Ground-state bootstrap of a loop of three Josephson junctions

Superconducting islands 1 and 2 and the ground, 0, are joined by the junctions 1–0 (two pairs at a time), 1–2 (area 0.5, flux phase π/2) and 2–0. A junction of the default area, 1, has capacitance C and Josephson energy 6, in units of e²/2C. H = 4nᵀc⁻¹n + V, where c is the capacitance matrix in units of C, nⱼ = −i ∂/∂φⱼ counts Cooper pairs, with no cut-off, and
  V = −6 cos φ₂ − 6 cos 2φ₁ + 3 sin(φ₁ − φ₂).
Bound the ground energy E₀ on both sides.

Bounds are rounded outwards (lower ones down, upper ones up). Gaps and growth factors come from the printed numbers.

Here c = [1.5, −0.5; −0.5, 1.5], so the charging energy is 3n₁² + 2n₁n₂ + 3n₂². The ground state is invariant under (φ₁, φ₂) → (−φ₁ + π, −φ₂). For an angle θ, write i[H, θ] = 2κm with [θ, m] = i, and V′ = i[m, V]. The stationarity of m sin tθ is the recursion 2κt⟨m cos tθ m⟩ = ⟨V′ sin tθ⟩ − ½κt³⟨cos tθ⟩. For instance, at t = 1:
  θ = 2φ₁: κ = 12, m = (3n₁ + n₂)/6, V′ = sin φ₂ + 6 sin 2φ₁ + cos(φ₁ − φ₂)
    ⟨m cos θ m⟩ = (6 − 12⟨cos 2φ₁⟩ + ⟨sin(φ₁ + φ₂)⟩ − ⟨cos(2φ₁ + φ₂)⟩ + ⟨cos(2φ₁ − φ₂)⟩ − 6⟨cos 4φ₁⟩ + ⟨sin(3φ₁ − φ₂)⟩)/48
  θ = φ₁ − φ₂: κ = 4, m = 0.5n₁ − 0.5n₂, V′ = −3 sin φ₂ + 6 sin 2φ₁ + 3 cos(φ₁ − φ₂)
    ⟨m cos θ m⟩ = (3⟨cos φ₁⟩ + 6⟨cos(φ₁ + φ₂)⟩ − 4⟨cos(φ₁ − φ₂)⟩ − 3⟨cos(φ₁ − 2φ₂)⟩ − 6⟨cos(3φ₁ − φ₂)⟩ + 3⟨sin(2φ₁ − 2φ₂)⟩)/16
  θ = φ₂: κ = 3, m = (n₁ + 3n₂)/3, V′ = 6 sin φ₂ + 4 sin 2φ₁ − 2 cos(φ₁ − φ₂)
    ⟨m cos θ m⟩ = (6 − 2⟨sin φ₁⟩ − 3⟨cos φ₂⟩ − 6⟨cos 2φ₂⟩ − 4⟨cos(2φ₁ + φ₂)⟩ + 4⟨cos(2φ₁ − φ₂)⟩ + 2⟨sin(φ₁ − 2φ₂)⟩)/12

For a real periodic F, H is the local energy ε = (H exp F)/exp F plus a positive form in the operators ∂ⱼ − ∂ⱼF. Take
  F = 0.63 cos φ₂ + 0.36 cos 2φ₁ − 0.23 sin(φ₁ − φ₂)
  ∂₁F = −0.72 sin 2φ₁ − 0.23 cos(φ₁ − φ₂)
  ∂₂F = −0.63 sin φ₂ + 0.23 cos(φ₁ − φ₂)
  ε = −1.47875 + 0.2898 sin φ₁ − 4.11 cos φ₂ − 1.68 cos 2φ₁ − 0.3312 sin(φ₁ + φ₂) + 2.08 sin(φ₁ − φ₂) + 0.59535 cos 2φ₂ + 0.4536 cos(2φ₁ + φ₂) − 0.4536 cos(2φ₁ − φ₂) − 0.2898 sin(φ₁ − 2φ₂) + 0.7776 cos 4φ₁ − 0.3312 sin(3φ₁ − φ₂) − 0.1058 cos(2φ₁ − 2φ₂)
A sum of squares proves ε ≥ −7, so E₀ ≥ −7. With more harmonics,
  F = 0.99 cos φ₂ + 0.41 cos 2φ₁ − 0.33 sin(φ₁ − φ₂) − 0.06 cos 2φ₂ − 0.01 cos(2φ₁ + φ₂) + 0.04 cos(2φ₁ − φ₂) − 0.02 cos 4φ₁
  ε = −2.7375 + 0.5742 sin φ₁ − 2.7802 cos φ₂ − 0.8733 cos 2φ₁ − 0.6204 sin(φ₁ + φ₂) + 1.68 sin(φ₁ − φ₂) + 0.75375 cos 2φ₂ + 0.0066 sin 3φ₁ + 0.6426 cos(2φ₁ + φ₂) − 0.3834 cos(2φ₁ − φ₂) + 0.0066 sin(φ₁ + 2φ₂) − 0.6534 sin(φ₁ − 2φ₂) − 0.3564 cos 3φ₂ + 0.045 cos 4φ₁ + 0.0528 sin(3φ₁ + φ₂) − 0.5412 sin(3φ₁ − φ₂) − 0.1479 cos(2φ₁ + 2φ₂) − 0.0798 cos(2φ₁ − 2φ₂) + 0.0792 sin(φ₁ − 3φ₂) + 0.0216 cos 4φ₂ − 0.1366 cos(4φ₁ + φ₂) + 0.2432 cos(4φ₁ − φ₂) − 0.0792 sin(3φ₁ − 2φ₂) + 0.006 cos(2φ₁ + 3φ₂) − 0.0048 cos(2φ₁ − 3φ₂) − 0.1968 cos 6φ₁ + 0.0528 sin(5φ₁ − φ₂) + 0.01055 cos(4φ₁ + 2φ₂) − 0.0008 cos(4φ₁ − 2φ₂) + 0.0056 cos(6φ₁ + φ₂) − 0.016 cos(6φ₁ − φ₂) + 0.0096 cos 8φ₁
Now ε ≥ −6.04, so E₀ ≥ −6.04.

At level L, an operator O combines products of up to L of V's exponentials, and of up to L − 1 with one nⱼ. Every state has ⟨O†O⟩ ≥ 0, and the ground state is stationary and has ⟨O†[H, O]⟩ ≥ 0 too. The least and greatest ⟨H⟩ that they allow bound E₀, by exactly checked semidefinite duals. The gap is from the lower bound to the best trial energy, relative to the energy gained from V, −E₀ ≈ 5.26.

L | operators | lower, from ⟨O†O⟩ alone | lower | upper | gap | seconds
1 | 9 | −7.75 | −7.30 | none | 0.39 | 0.04
2 | 39 | −5.356 | −5.287 | −2.94 | 0.0046 | 0.4
3 | 103 | −5.275 | −5.262716 | −4.56 | 1.5×10⁻⁵ | 12

Trial states give E₀ ≤ −4.79 (a product state) and E₀ ≤ −5.262637 (all |nⱼ| ≤ 15). With constraints left out at level 2:

restriction | lower | distance from the best trial energy grows by
⟨O†[H, O]⟩ ≥ 0 only at level 1, stationarity kept | −5.346 | ×3.4
no product of two exponentials | −5.64 | ×15
no new operator uses 2φ₁ | −5.50 | ×9.7
no new operator uses φ₁ − φ₂ | −5.41 | ×6.0
no new operator uses φ₂ | −5.50 | ×9.7

The constraints bound other means too. The last two columns are uncertified.

mean of | certified at level 2, with ⟨H⟩ ≤ the trial energy | an optimum of ⟨O†O⟩ ≥ 0 at level 1 | product state
cos 2φ₁ | [0.367, 0.430] | 0.56 | 0.40
sin(φ₁ − φ₂) | [−0.439, −0.376] | −0.74 | −0.20
cos φ₂ | [0.701, 0.723] | 0.78 | 0.74
n₁² | [0.41, 0.53] | 0.51 | 0.44
n₁n₂ | [−0.145, −0.105] | −0.14 | 0 within 10⁻⁴
n₂² | [0.468, 0.515] | 0.44 | 0.45

Second-order perturbation theory gives −8.63, which is provably too low. The harmonic approximation min V + ½Σω, with min V ≈ −12.852 and ω ≈ 6.09, 12.19, gives −3.712, which is provably too high.